Five particles with anharmonic springs in one dimension: the lowest level of each permutation symmetry

Five particles of equal mass move in the one-dimensional continuum at zero total momentum, with H = Σpᵢ²/2m + Σv(rᵢⱼ) over 10 pairs and v(r) = r² + 0.1 r⁴. Units are ħ = m = 1. Functions of their positions are sorted by Young diagrams, from the symmetric [5] to the antisymmetric [1,1,1,1,1]. Bound the bottom E of the spectrum for each diagram. Which orderings follow?

Bounds and ranges are rounded outwards (lower ends down, upper ends up). Gaps come from the printed numbers.

Pairs. At zero total momentum H is the sum over pairs of ap² + v with a = 2/5 (Hall–Post), so an even pair is above that operator's lowest even level, and an odd pair above its lowest odd one. These are at least 0.659 and 2.027. On average, even pairs outnumber odd ones by the diagram's content, Σ(column − row).
Stars. H is also half the sum, over each choice of a central particle, of the others moving independently around it in ap² + v with a = 1/4 (Lévy-Leblond). They must fill its levels as if each column of the diagram were one kind of fermion. Let Fₙ be the sum of the lowest n, and F′ₙ the same for particles that must vanish at the centre, which see each odd level twice. A column of length n then contributes [(5 − n)Fₙ + nF′ₙ₋₁]/2. The lowest states are at or above 0.517, 1.583, 2.708, 3.885 and 5.107.
diagram | content | even, odd pairs | pairs: E ≥ | star sum | stars: E ≥
[5] | 10 | 10, 0 | 6.59 | 10 F₁ | 5.17
[4,1] | 5 | 7.5, 2.5 | 10.01 | 1.5 F₂ + F′₁ + 6 F₁ | 7.83
[3,2] | 2 | 6, 4 | 12.06 | 3 F₂ + 2 F′₁ + 2 F₁ | 10.50
[3,1,1] | 0 | 5, 5 | 13.43 | F₃ + 1.5 F′₂ + 4 F₁ | 11.62
[2,2,1] | −2 | 4, 6 | 14.79 | F₃ + 1.5 F′₂ + 1.5 F₂ + F′₁ | 14.29
[2,1,1,1] | −5 | 2.5, 7.5 | 16.85 | 0.5 F₄ + 2 F′₃ + 2 F₁ | 19.48
[1,1,1,1,1] | −10 | 0, 10 | 20.27 | 2.5 F′₄ | 27.34
Stars beat pairs for [2,1,1,1] and [1,1,1,1,1].

Upper bounds come from one determinant for each column, a product that has exactly that symmetry because the columns fill nested sets of oscillator orbitals, the lowest being exp(−r²/2s). With Q quanta, their internal kinetic energy is (Q + 2)/2s, and their potential energy is a sum of Talmi integrals Iₖ, the means of v in the densities r²ᵏ exp(−r²/2s). As v is convex in r², any tangent α + λr² lies below it, and that solvable problem bounds E from the same side (envelope theory). The gap to the best lower bound is relative to the trial state's kinetic energy.
diagram | Q | ⟨V⟩ | s | E ≤ | envelope: E ≥ | gap
[5] | 0 | 10I₀ | 0.292 | 6.61 | 6.42 | 0.58%
[4,1] | 1 | (15/2)I₀ + (5/2)I₁ | 0.285 | 10.03 | 9.70 | 0.38%
[3,2] | 2 | (23/4)I₀ + (7/2)I₁ + (3/4)I₂ | 0.281 | 13.50 | 13.02 | 6.7%
[3,1,1] | 3 | (19/4)I₀ + (39/8)I₁ − (3/2)I₂ + (15/8)I₃ | 0.274 | 17.13 | 16.39 | 8.1%
[2,2,1] | 4 | (57/16)I₀ + (91/16)I₁ − (33/16)I₂ + (45/16)I₃ | 0.271 | 20.68 | 19.80 | 7.9%
[2,1,1,1] | 6 | (35/16)I₀ + (535/64)I₁ − (75/8)I₂ + (475/32)I₃ − (175/16)I₄ + (315/64)I₅ | 0.261 | 28.22 | 26.73 | 9.7%
[1,1,1,1,1] | 10 | a sum up to I₇ | 0.248 | 43.69 | 41.04 | 11%

What follows. The bounds order 21 of the 21 pairs of diagrams, through chains of these steps: [5] is below [4,1]; [4,1] is below [3,2]; [3,2] is below [3,1,1]; [3,1,1] is below [2,2,1]; [2,2,1] is below [2,1,1,1]; [2,1,1,1] is below [1,1,1,1,1]. The step from [5] to [4,1] costs between 3.400 and 3.440.